The one-dimensional soft-Coulomb model of H₃⁺

Two electrons on a continuous line repel by w(r) = 1/√(r² + 1), in atomic units. Fixed nuclei of charges 1, 1 and 1 at x = −4, 0 and 4 attract each with v(x) = −1/√((x + 4)² + 1) − 1/√(x² + 1) − 1/√((x − 4)² + 1). E is the lowest triplet, and E′ the second triplet. Nuclear repulsion is not included.

Bounds, including those on v and orbital energies, are rounded outwards (lower ones down, upper ones up). Gaps come from the printed numbers.

Cutting the line at ±12 with Neumann conditions can only lower E, and v ≥ −0.270 outside. With one or two electrons out there, their repulsion dropped and the rest bounded as below, the energy is at least −1.214 − 0.270 = −1.484 or −2 × 0.270 = −0.540. So a lower bound for |x| < 12 holds on the whole line, up to −1.484.

At the nuclei, v(0) = −1/√17 − 1 − 1/√17 = −1.485 and v(4) = −1/√65 − 1/√17 − 1 = −1.367. Inside the cuts, orbitals 1 to 4 have energies of at least −1.214, −1.077, −0.996, −0.699. Dropping w gives E ≥ −1.214 − 1.077 = −2.291.

A preliminary trial state gives E ≤ −2.06. Bazley's inequality w ≥ P[P(w + c)⁻¹P]⁻¹P − c holds for any projection P and shift c > 0. If P keeps the orbital products with energy under the cutoff −2.06 + c, all others stay at or above −2.06, and a finite matrix gives the bound. For the orbitals (1,2) alone, ⟨w⟩ ≈ 0.351 − 0.093 ≈ 0.258 would become 1/1.859 − 0.3 ≈ 0.238 at c = 0.3. The cutoff −1.76 keeps five triplets and gives −2.068. The final trial state's main configurations in the first eight orbitals have these uncertified weights.
orbitals | energy | in that matrix's lowest state | in the final trial state
(1,2) | −1.214 − 1.077 = −2.291 | 0.8743 | 0.8688
(2,3) | −1.077 − 0.996 = −2.073 | 0.1171 | 0.1206
(1,4) | −1.214 − 0.699 = −1.913 | 0.0086 | 0.0087
(3,4) | −0.996 − 0.699 = −1.695 | left out | 0.0016
all others | – | under 0.0005 | 0.0003

Rayleigh–Ritz with walls at ±12 gives upper bounds, and gaps are relative to w's effect, 0.224.
c | cutoff | Neumann states | lower | upper | gap | time
0.3 | −1.76 | 5 | −2.0674 | −2.0654 | 0.89% | 40 ms
0.7 | −1.36 | 16 | −2.06696 | −2.06664 | 0.14% | 40 ms
1.5 | −0.56 | 46 | −2.066877 | −2.066824 | 0.024% | 40 ms
3 | 0.94 | 117 | −2.0668639 | −2.0668562 | 0.0034% | 60 ms
So −2.0668639 ≤ E ≤ −2.0668562. Removing one electron leaves H₃²⁺ in [−1.21303, −1.21302], costing 0.8538262 to 0.8538439.

The same method encloses the other state.
state | bound without w (inside the cuts) | main orbitals and weight | lower | upper | minus E
second triplet | −2.210 | (1,3), 96% | −1.948980 | −1.948964 | [0.1178762, 0.1178999]

Moving the three nuclei gives:
spacings | nuclear repulsion | that plus E | E′ − E
3, 3 | 2w(3) + w(6) = 0.7969 | [−1.51485, −1.51484] | [0.22070, 0.22073]
3.5, 3.5 | 2w(3.5) + w(7) = 0.6909 | [−1.48804, −1.48803] | [0.16344, 0.16346]
4, 4 | 2w(4) + w(8) = 0.60910598 | [−1.4577580, −1.4577502] | [0.1178762, 0.1178999]
4.5, 4.5 | 2w(4.5) + w(9) = 0.5443 | [−1.42969, −1.42968] | [0.08322, 0.08324]
5.5, 5.5 | 2w(5.5) + w(11) = 0.4483 | [−1.38766, −1.38765] | [0.03947, 0.03949]
The total rises at each step outwards.